A donor with 19 nuclei, in a field

An electron spin 1/2 has H = 300 Sᶻ + Σ A S·I (model values, MHz) with 1 × ³¹P (I = 1/2, A = 50), 6 × ²⁹Si (I = 1/2, A = 30) and 12 × ²⁹Si (I = 1/2, A = 2). Bound the lowest energy E at M = Sᶻ + Σ Iᶻ = −6, 0 and 7.

Bounds are rounded outwards (lower ones down, upper ones up), and the pieces' minima and the coefficients in Hψ/ψ are rounded down. Gains and percentages come from the printed bounds.

A star of bonds has no sign problem, so by Perron–Frobenius each group's total spin K is maximal in the lowest state, K = (1/2, 3, 6). Give each a piece A S·K + βSᶻ − μm, with m = Sᶻ + Kᶻ. These sum to H − μM if Σβ = 300 + 2μ, and then E ≥ μM + the sum of their minima. Their lower Breit–Rabi levels are −A/4 − μm − ½√(A²(K+½)² + 2Aβm + β²), or AK/2 ± β/2 − μm in the stretched states m = ±(K+½). With μ = 0, β = (148, 143, 9) gives E ≥ −90.609 − 122.527 − 11.084 = −224.22 at every M.

Barta's bound is E ≥ min Hψ/ψ for any ψ > 0, with the off-diagonal elements made negative. View a group as 2K qubits with n up, and take ψ = Π zⁿ. To the diagonal energy, flip-flops add −Σ|A|z(2K − n)/2 with the electron up, and −Σ|A|n/(2z) with it down.

M = −6. The basis state Sᶻ = −1/2, Kᶻ = (1/2, 0, −6) gives E ≤ −(300 + 50×1/2 − 2×6)/2 = −156.5. With μ = −13 the minima are:
  A = 50, β = 93, at m = 0: −12.5 − ½√(50² + 93²) ≥ −65.295
  A = 30, β = 181, at m = −1/2: −7.5 − 6.5 − ½√(105² − 5430 + 181²) ≥ −111.924
  A = 2, β = 0, at m = −13/2 (stretched): 6 + 0 − 84.5 ≥ −78.500
So E ≥ −65.295 − 111.924 − 78.500 + 78 = −177.719. With z = (3.09, 2.19, 0.0479), Hψ/ψ is at least:
  electron up, Σn = 3: −188.425 + 102.25n₁ + 47.85n₂ + 1.047n₃, least at (0, 0, 3): −185.284
  electron down, Σn = 4: −86.5 − 33.091n₁ − 21.85n₂ − 21.877n₃, least at (1, 0, 3): −185.222
So E ≥ −185.284 by Barta. Diagonalizing 16 states certifies [−168.7354, −168.7353], with ⟨Kᶻ⟩ ≈ (0.39, 0.07, −6.00).

M = 0. The basis state Sᶻ = −1/2, Kᶻ = (1/2, 3, −3) gives E ≤ −(300 + 50×1/2 + 30×3 − 2×3)/2 = −204.5. With μ = −1.1 the minima are:
  A = 50, β = 136, at m = 0: −12.5 − ½√(50² + 136²) ≥ −84.950
  A = 30, β = 124, at m = 5/2: −7.5 + 2.75 − ½√(105² + 18600 + 124²) ≥ −110.818
  A = 2, β = 37.8, at m = −5/2: −0.5 − 2.75 − ½√(13² − 378 + 37.8²) ≥ −20.714
So E ≥ −84.950 − 110.818 − 20.714 = −216.482. With z = (2.9, 2.9, 2.9), Hψ/ψ is at least:
  electron up, Σn = 9: −281.8 + 97.5n₁ + 58.5n₂ + 3.9n₃, least at (0, 0, 9): −246.7
  electron down, Σn = 10: −86.5 − 33.621n₁ − 20.173n₂ − 1.345n₃, least at (1, 6, 3): −245.194
So E ≥ −246.7 by Barta. Diagonalizing 28 states certifies [−209.5984, −209.5983], with ⟨Kᶻ⟩ ≈ (0.50, 2.99, −3.00).

M = 7. The basis state Sᶻ = −1/2, Kᶻ = (1/2, 3, 4) gives E ≤ −(300 + 50×1/2 + 30×3 + 2×4)/2 = −211.5. With μ = −0.7 the minima are:
  A = 50, β = 142, at m = 0: −12.5 − ½√(50² + 142²) ≥ −87.773
  A = 30, β = 134, at m = 5/2: −7.5 + 1.75 − ½√(105² + 20100 + 134²) ≥ −116.522
  A = 2, β = 22.6, at m = 9/2: −0.5 + 3.15 − ½√(13² + 406.8 + 22.6²) ≥ −13.832
So E ≥ −87.773 − 116.522 − 13.832 − 4.9 = −223.027. With z = (5, 8.68, 144), Hψ/ψ is at least:
  electron up, Σn = 16: −2547.7 + 150n₁ + 145.2n₂ + 145n₃, least at (0, 4, 12): −226.9
  electron down, Σn = 17: −86.5 − 30n₁ − 16.729n₂ − 1.007n₃, least at (1, 6, 10): −226.944
So E ≥ −226.944 by Barta. Diagonalizing 12 states certifies [−216.4117, −216.4116], with ⟨Kᶻ⟩ ≈ (0.50, 2.99, 4.00).

Each bound's distance from the upper end of E's enclosure, relative to that end's gain below the basis state. The last two bounds optimize a log ψ that is quadratic in the n's:
M | gain | pieces | Barta | quadratic, lower | quadratic, upper
−6 | 12.2353 | 73% | 135% | −168.7429 (0.062%) | −168.7349 (<0.01%)
0 | 5.0983 | 135% | 728% | −210.35 (15%) | −209.5982 (<0.01%)
7 | 4.9116 | 135% | 214% | −216.59 (3.6%) | −216.4116 (<0.01%)